One proton and four neutrons in the 0d5/2 shell with a quadrupole force: bounds on the lowest I = 3/2, T = 3/2 level

One proton and four neutrons occupy one j = 5/2 orbit, a finite basis of 12 states. In MeV,
H = −n₀ − 0.66 n₁ − 0.1 n₂ + 0.41 n₃ + 0.5 n₄ − 0.36 n₅,
where n_J counts the pairs of angular momentum J = 0, …, 5 (isospin 1 for even J, 0 for odd). The pair energies are those of a pure quadrupole–quadrupole attraction, rounded. Bound E, the lowest of the two levels with total spin I = 3/2 and isospin T = 3/2.

Bounds are rounded outwards (lower ones down, upper ones up), and the certificate's collected terms down. Gaps and percentages come from the printed numbers.

⟨H⟩ depends only on the mean n_J ≥ 0, so minimizing it under any conditions that every state obeys bounds E from below. There are 5·4/2 = 10 pairs, so E ≥ 10·(−1) = −10. Written as a sum over pairs, T² fixes Y = n₀ + n₂ + n₄ at T(T + 1)/2 + 3·5·3/8 = 15/2. Likewise I² fixes X = 2 n₁ + 6 n₂ + 12 n₃ + 20 n₄ + 30 n₅ at I(I + 1) + 5·3·j(j + 1) = 15/4 + 525/4 = 135. These sum rules give −3.90, at n₀ = 9/2, n₄ = 3 and n₅ = 5/2.

The square of the rank-k multipole operator (k = 2, …, 5) can't be negative. Recoupled into pairs, it is G_k = 5 + 2 Σ R_k(J) n_J ≥ 0, with R_k(J) = −6(−1)^J{5/2 5/2 J; 5/2 5/2 k} (a 6j symbol). The isovector one (k ≥ 1) is G′_k = 15 + 2 (Σ_(J even) − 3 Σ_(J odd)) R_k(J) n_J ≥ 0. The SO(5) quasi-spin Casimir gives n₀ = [(5 − v)(13 − v)/4 + t(t + 1) − 15/4]/6 at seniority v and reduced isospin t. State counting allows (v, t) = (3, 3/2) and (3, 1/2), with n₀ = 5/6 and 1/3, so 1/3 ≤ n₀ ≤ 5/6.

Of these 11 inequalities the minimum violates four. Each step imposes the violated one that raises the bound most. Bounds come from the unrounded minima.
1. Imposing n₀ ≤ 5/6 gives E ≥ −1.55, at n₀ = 5/6, n₂ = 110/21, n₄ = 10/7 and n₅ = 5/2. In its place, G₅ (which was −4.1) would give −2.12, G₃ (which was −6.1) would give −2.80 and G′₁ (which was −3.9) would give −3.36.
2. G′₁ = 15 − (70 n₀ − 186 n₁ + 46 n₂ − 66 n₃ − 10 n₄ + 150 n₅)/35 is −27/7 there. Imposing G′₁ ≥ 0 gives E ≥ −1.28, at n₀ = 5/6, n₁ ≈ 0.301, n₂ = 445/96, n₄ = 65/32 and n₅ ≈ 2.20. In its place, G₅ (which was −0.47) would give −1.40.
Now all 11 hold. For a certificate, subtract the conditions with rounded multipliers, collect terms, and give all 10 pairs the lowest coefficient:
H ≥ H − 0.643 (5/6 − n₀) − 0.0703 G′₁ − 0.887 (Y − 15/2) − 0.0348 (X − 135)
≥ 9.7601 − 1.1034 n₀ − 1.1032 n₁ − 1.1035 n₂ − 0.1402 n₃ − 1.1031 n₄ − 1.1028 n₅
≥ 9.7601 − 10·1.1035 ≥ −1.28.
Leaving out one group at a time, the linear program falls to −1.78 without seniority and to −1.40 without the G′_k, and can spare the even-rank G_k or the odd-rank G_k.

Trial states in this sector bound E from above. The best I = 3/2, T = 3/2 vector in 11 determinants (10 ms), with n_J ≈ 0.74, 0.39, 3.09, 1.17, 3.67, 0.94, gives E ≤ 0.67. (A state of greatest G₂ does as well, to two decimals.) The best vector's excess of 1.95 MeV over −1.28 comes from the certificate's terms (multiplier times value in the unrounded state), led by 0.9633·1.17 for n₃ (58%), 0.0703·10.7 for G′₁ (39%) and 0.643·0.0902 for (5/6 − n₀) (3%).

For O of the form a†a†a† (T1) or a†a†a (T2), the three-body terms of O†O + OO† ≥ 0 cancel, which leaves 25 matrix conditions on the n_J, of size ≤ 6. Step 2 violates six, above all T2 at rank 7/2 and isospin 1/2. That one implies −27 n₀ + 201 n₁ − 35 n₂ + 201 n₃ + 37 n₄ − 57 n₅ ≥ 0, where step 2 has −174, and this cut alone gives −0.89. With all 25, a minimum (uncertified) has n_J ≈ 0.83, 0.77, 3.70, 0.00, 2.96, 1.73.
conditions | E ≥ | gap | time
sum rules | −3.90 | 305% | <1 ms
linear program | −1.28 | 130% | <1 ms
+ T1 | −1.03 | 113% | 10 ms
+ T2 | −0.86 | 102% | 30 ms
Gaps to the upper bound are shares of the 1.5 MeV spread of the pair energies. So −0.86 ≤ E ≤ 0.67 MeV, with the lower bound from the T2 row, whose own certificate isn't printed.

Adding ⟨H⟩ ≤ 0.67 and extremizing each n_J encloses its mean in the true lowest state.
J | linear program | + T1, T2
0 | 0.33 to 0.84 | 0.33 to 0.84
1 | 0.00 to 2.03 | 0.01 to 1.41
2 | 1.69 to 5.35 | 2.02 to 4.39
3 | 0.00 to 1.44 | 0.00 to 1.43
4 | 1.81 to 5.29 | 2.78 to 4.66
5 | 0.44 to 2.20 | 0.60 to 1.74